Two-sided bounds on the ionization energies of fluorosilane

Fluorosilane, H₃SiF, has Si–F in that order along the threefold axis z, and one H in the yz plane. It has Si–H = 1.49 Å, Si–F = 1.63 Å and ∠HSiF = 109°. Ĥ is the Coulomb Hamiltonian of 14 electrons (12 more are frozen) in 9 orbitals: 5a₁² 6a₁² 2e⁴ 7a₁² 3e⁴ of Hartree–Fock (RHF) in cc-pVDZ, and the lowest 2 of the 4 virtual combinations closest to the STO-3G space. Its rounded integrals define a finite-basis problem, not the continuum one. Energies are in eV, with totals counted from E(RHF) = −390.162 Eh. The Fock levels are 5a₁ −42.90 (90% on F), 6a₁ −20.94 (43% on F), 2e −17.83 (89% on F), 7a₁ −17.20 (44% on F), 3e −13.33 (64% on H), 8a₁ 10.32 (66% on Si) and 9a₁ 11.78 (61% on Si). Percentages are uncertified weights of orbitals on sets of like atoms and, below, of vectors in excitations i → a of the RHF determinant (only the largest are listed).

ψ is the lowest of 302 ¹A′ states (in Cs). Bound the vertical ionization energies I₁ ≤ I₂ ≤ …, counted within each symmetry, to ²A″ and ²A′ states of H₃SiF⁺ in the same orbitals, with trial spaces of up to n + 1 holes and n particles (1h, 2h1p, …) and sharp floors under higher levels. Bounds are rounded outwards. Widths are taken from the printed bounds; other table entries, intermediate steps and diagnostics use unrounded values.

As exceptions, the intervals for I + ε and comparisons between bounds come from the printed numbers. In the tables, the Ritz value θ₁ is an upper bound, and so is rounded up.

A converged Temple bound fixes ψ's energy at −0.4692. Counted from there, Ritz values θ_j are upper bounds on I_j. Let W be the Gram matrix of their residuals, with W₁₁ = σ₁². Let β_m be level m + 1, rounded down after an untimed diagonalization and proved by a Cholesky factorization, so that I_(m+1) ≥ β_m. If θ_m < β_m, the eigenvalues of the m×m matrix θ_j δ_jk − W_jk/√((β_m − θ_j)(β_m − θ_k)) are lower bounds on I₁ to I_m (Lehmann; Temple for m = 1).

²A″ has 910 states, beginning with 96% 3e hole, 93% 2e hole, 41% 3e² → 8a₁ and 52% 3e² → 8a₁, and β₁ = 16.42, β₂ = 25.41 and β₃ = 25.52. The bare 3e hole has θ = 13.329 + 0.469, and 38% of its variance is from 2h1p terms; its largest part is 8.3% 2e 7a₁ → 8a₁. At 2h1p, θ₁ = 13.252, θ₂ = 16.743, W₁₁ = 21.69, W₂₂ = 13.68 and |W₁₂| = 3.844. Temple gives I₁ ≥ 13.252 − 21.69/(16.42 − 13.252) ≈ 6.40. For m = 2 the diagonal is 13.252 − 21.69/12.158 = 11.47 and 16.743 − 13.68/8.667 = 15.16, and the coupling 3.844/√(12.158×8.667) = 0.374, so I₁ ≥ 11.43 and I₂ ≥ 15.20.
space | size | ms | θ₁ | σ₁ | I₁ ≥ (m = 1) | I₁ ≥ (m = 2) | I₁ ≥ (m = 3) | I₂ without β₁
1h | 2 | 3 | 13.80 | 5.74 | 1.21 | 8.16 | – | [11.54, 18.30]
2h1p | 42 | 4 | 13.26 | 4.66 | 6.40 | 11.43 | – | [15.20, 16.75]
3h2p | 270 | 10 | 12.794 | 0.899 | 12.570 | 12.729 | – | [16.30, 16.45]
4h3p | 670 | 55 | 12.784 | 0.443 | 12.729 | 12.768 | 12.768 | [16.4208, 16.4289]
At 2h1p, m = 2 is 3.7 times as tight as Temple.

²A′ has 980 states, beginning with 96% 3e hole, 95% 7a₁ hole, 93% 2e hole and 93% 6a₁ hole, and β₁ = 16.41, β₂ = 16.42 and β₃ = 20.11. The bare 3e hole has θ = 13.329 + 0.469, and 38% of its variance is from 2h1p terms; its largest part is 8.3% 2e 7a₁ → 8a₁. At 2h1p, Temple gives I₁ ≥ 13.252 − 4.657²/(16.41 − 13.252) ≈ 6.38.
space | size | ms | θ₁ | σ₁ | I₁ ≥ (m = 1) | I₁ ≥ (m = 2) | I₁ ≥ (m = 3) | I₂ without β₁ | I₃ without β₂
1h | 5 | 4 | 13.80 | 5.74 | 1.16 | – | −19.61 | [1.36, 17.68] | [8.99, 18.30]
2h1p | 63 | 4 | 13.26 | 4.66 | 6.38 | – | 9.86 | [11.94, 16.75] | [12.90, 16.77]
3h2p | 318 | 12 | 12.80 | 0.899 | 12.56 | – | 12.68 | [16.10, 16.43] | [16.17, 16.45]
4h3p | 730 | 69 | 12.784 | 0.443 | 12.729 | −1.383 | 12.757 | [16.385, 16.415] | [16.409, 16.429]
At 4h3p, m = 3 is 2.0 times as tight as Temple. At 4h3p, m = 2 is 260 times looser than Temple.

The best bounds, including those from β, compare with Koopmans' theorem (ε is the Fock level, as rounded) as follows, for the distinct tabulated levels enclosed to within 2 eV:
state | largest part | I | width/I | Koopmans' −ε | I + ε
1 ²A″ | 96% 3e hole | [12.768, 12.784] | 0.13% | 13.33 | [−0.562, −0.546]
2 ²A′ | 95% 7a₁ hole | [16.41, 16.415] | 0.030% | 17.20 | [−0.790, −0.785]
2 ²A″ | 93% 2e hole | [16.4208, 16.4289] | 0.049% | 17.83 | [−1.4092, −1.4011]